A sum of squares for two coupled anharmonic coordinates

(a) A particle in two dimensions has H = −∇² + V with V = 4x⁴ + 2x²y² + 4y⁴ + xy²/2 + y² (ħ²/2m = 1). E₀ is its lowest energy. Enclose E₀ between a sum of squares and a Gaussian.
(b) As in (a), with V = 4x⁴ + 2x²y² + 4y⁴ + xy² + y².
(c) As in (a), with V = 4x⁴ + 2x²y² + 4y⁴ + 9xy² + y².

Bounds are rounded outwards (lower ones down, upper ones up). Gaps and percentages come from the rounded numbers as printed.

(a) For any real vector field W, H = ΣAᵢ†Aᵢ + U with Aᵢ = ∂ᵢ + Wᵢ and U = V + div W − |W|². So E₀ ≥ min U.

W = (5x/3, 5y/3) has div W = 10/3 and |W|² = 25x²/9 + 25y²/9, so
  U = 4x⁴ + 2x²y² + 4y⁴ + xy²/2 − 25x²/9 − 16y²/9 + 10/3
    = 4(x² + y²/4 − 7/18)² + (15/4)(y² + x/15 − 2/15)² + (19/60)(x + 2/19)² + 4091/1539
and E₀ ≥ 4091/1539 > 2.65.

W = (5x/3, 11y/6) has div W = 7/2 and |W|² = 25x²/9 + 121y²/36, so
  U = 4x⁴ + 2x²y² + 4y⁴ + xy²/2 − 25x²/9 − 85y²/36 + 7/2
    = 4(x² + y²/4 − 7/18)² + (15/4)(y² + x/15 − 19/90)² + (19/60)(x + 1/6)² + 881/324
and E₀ ≥ 881/324 > 2.71.

Upper bound. Let ψ² be Gaussian with variances (α, β) and mean (x₀, 0), so that its kinetic energy is 1/(4α) + 1/(4β). Here ⟨V⟩ = 4x₀⁴ + 24x₀²α + 12α² + 2x₀²β + 2αβ + 12β² + x₀β/2 + β. With α = 1/5, β = 1/5 and x₀ = 0, E₀ ≤ (5/4 + 5/4) + (12/25 + 2/25 + 12/25 + 1/5) = 187/50 = 3.74.

So 2.71 ≤ E₀ ≤ 3.74, a gap of 28% of the zero-point energy. Numerically (uncertified) E₀ ≈ 3.678. On the same scale the lower bounds 2.65 and 2.71 miss it by 28% and 26%, and the upper by 1.7%.

(b) W = (3x/2, 3y/2) has div W = 3 and |W|² = 9x²/4 + 9y²/4, so
  U = 4x⁴ + 2x²y² + 4y⁴ + xy² − 9x²/4 − 5y²/4 + 3
    = 4(x² + y²/4 − 11/32)² + (15/4)(y² + 2x/15 − 3/40)² + (13/30)(x + 9/104)² + 4165/1664
and E₀ ≥ 4165/1664 > 2.50.

W = (3x/2, 2y) has div W = 7/2 and |W|² = 9x²/4 + 4y², so
  U = 4x⁴ + 2x²y² + 4y⁴ + xy² − 9x²/4 − 3y² + 7/2
    = 4(x² + y²/4 − 11/32)² + (15/4)(y² + 2x/15 − 37/120)² + (13/30)(x + 37/104)² + 4353/1664
and E₀ ≥ 4353/1664 > 2.61.

W = (3x/2 + 1/10, 2y) has div W = 7/2 and |W|² = 9x²/4 + 4y² + 3x/10 + 1/100, so
  U = 4x⁴ + 2x²y² + 4y⁴ + xy² − 9x²/4 − 3y² − 3x/10 + 349/100
    = 4(x² + y²/4 − 5/16)² + (15/4)(y² + 2x/15 − 19/60)² + (11/60)(x + 1/22)² + 11981/4400
and E₀ ≥ 11981/4400 > 2.72.

Upper bound. Here ⟨V⟩ = 4x₀⁴ + 24x₀²α + 12α² + 2x₀²β + 2αβ + 12β² + x₀β + β. With α = 1/5, β = 1/5 and x₀ = 0, E₀ ≤ (5/4 + 5/4) + (12/25 + 2/25 + 12/25 + 1/5) = 187/50 = 3.74.

So 2.72 ≤ E₀ ≤ 3.74, a gap of 28% of the zero-point energy. Numerically (uncertified) E₀ ≈ 3.676. On the same scale the lower bounds 2.50, 2.61 and 2.72 miss it by 32%, 29% and 26%, and the upper by 1.7%.

(c) W = (x, y) has div W = 2 and |W|² = x² + y², so
  U = 4x⁴ + 2x²y² + 4y⁴ + 9xy² − x² + 2
    = 4(x² − 1/2)² + 4(y² + 5x/8 − 1/4)² + 2(xy + y)² + (23/16)(x + 10/23)² + 11/23
and E₀ ≥ 11/23 > 0.47.

W = (x + 1/2, y) has div W = 2 and |W|² = x² + y² + x + 1/4, so
  U = 4x⁴ + 2x²y² + 4y⁴ + 9xy² − x² − x + 7/4
    = 4(x² − y²/4 − 3/8)² + (15/4)(y² + 2x/3 − 7/30)² + 4(xy + y/2)² + (1/3)(x + 1/4)² + 77/80
and E₀ ≥ 77/80 > 0.96.

W = (9y²/5 + 2x, 6y/5) has div W = 16/5 and |W|² = 81y⁴/25 + 36xy²/5 + 4x² + 36y²/25, so
  U = 4x⁴ + 2x²y² + 19y⁴/25 + 9xy²/5 − 4x² − 11y²/25 + 16/5
    = 4(x² + y²/8 − 21/40)² + (279/400)(y² + 80x/279 − 103/279)² + (xy + 7y/10)² + (199/1395)(x + 103/199)² + 11y²/100 + 9772/4975
and E₀ ≥ 9772/4975 > 1.96.

Upper bound. Here ⟨V⟩ = 4x₀⁴ + 24x₀²α + 12α² + 2x₀²β + 2αβ + 12β² + 9x₀β + β. With α = 1/5, β = 1/5 and x₀ = −1/5, E₀ ≤ (5/4 + 5/4) + (424/625 + 12/125 + 12/25 − 9/25 + 1/5) = 4493/1250 < 3.60.

So 1.96 ≤ E₀ ≤ 3.60, a gap of 44% of the zero-point energy (3.74). Numerically (uncertified) E₀ ≈ 3.401. On the same scale the lower bounds 0.47, 0.96 and 1.96 miss it by 78%, 65% and 39%, and the upper by 5.3%.